The saturation field of the spin-½ Heisenberg chain of linked tetrahedra

Each cell n ∈ ℤ has spins aₙ, bₙ, cₙ and dₙ of length ½ (ħ = 1), and

H = H₀ − h Sᶻ_total, with H₀ = Σₙ [−aₙ·bₙ − aₙ·cₙ − aₙ·dₙ − bₙ·cₙ − bₙ·dₙ − cₙ·dₙ + 0.5 dₙ·aₙ₊₁].

Bracket h_sat, the least h at which the polarized state is a ground state.

Bounds are rounded outwards (lower ones down, upper ones up), but values after ≈ are rounded to the nearest.

The polarized state has ⟨H₀⟩ = −6 × 1/4 + 0.5 × 1/4 = −1.375 per cell. A magnon (one spin lowered by a step) of momentum k costs an eigenvalue of h + T, where the Hermitian matrix T has

T_aa = 1.25, T_bb = 1.5, T_cc = 1.5, T_dd = 1.25, T_ab = −0.5, T_ac = −0.5, T_ad = −0.5 + 0.25 e^(−ik), T_bc = −0.5, T_bd = −0.5, T_cd = −0.5.

With u = cos k, det(h + T) = (h + 2)²(h² + 1.5h + 0.25u − 0.25). This is h(h + 2)²(h + 1.5) at k = 0 and (h + 2)²(h² + 1.5h − 0.5) at k = π. Over all k, the largest root in h occurs at k = π. Below it a magnon lowers the energy, so h_sat ≥ h₁ = (−3 + √17)/4 ≈ 0.280776.

For each spin let ν = ½ − Sᶻ and β = S⁺. Then, summing the quadratic form over sites, H = const + β†(h + T)β + V, with

V = Σₙ [−ν(aₙ)ν(bₙ) − ν(aₙ)ν(cₙ) − ν(aₙ)ν(dₙ) − ν(bₙ)ν(cₙ) − ν(bₙ)ν(dₙ) − ν(cₙ)ν(dₙ) + 0.5 ν(dₙ)ν(aₙ₊₁)].

Magnons attract through ν(aₙ)ν(bₙ), ν(aₙ)ν(cₙ), ν(aₙ)ν(dₙ), ν(bₙ)ν(cₙ), ν(bₙ)ν(dₙ) and ν(cₙ)ν(dₙ), so h₁ might not suffice.

From above, H is the sum of the translates of

K = −a₁·b₁ − a₁·c₁ − a₁·d₁ − b₁·c₁ − b₁·d₁ − c₁·d₁ + (1/2) d₁·a₂ − h[(1/2) (aᶻ₁ + aᶻ₂) + bᶻ₁ + cᶻ₁ + dᶻ₁],

whose polarized state lies below all its states with 1, 2, 3 and 4 magnons beyond h ≈ 0.6123, 0.227, 0.139 and 0.100 respectively (no larger number needs more than the highest of these), so h_sat ≤ 0.613. Adding to K the best terms that cancel between translates gives 0.28078.

So 0.28077 ≤ h_sat ≤ 0.28078, which is within 0.00001 of h₁. The upper bound comes from K with the best terms added, by a separate certificate that is not printed.

With coupling g on dₙ·aₙ₊₁, the cluster c₁…a₃ confirms each h₁ as h_sat to 0.00001:

g | h₁ | reached at
0.25 | (−7 + √65)/8 ≈ 0.1328 | k = π
0.75 | (−5 + √73)/8 ≈ 0.4430 | k = π
1 | (−1 + √5)/2 ≈ 0.6180 | k = π
1.5 | 1 | k = π
2 | √2 ≈ 1.4142 | k = π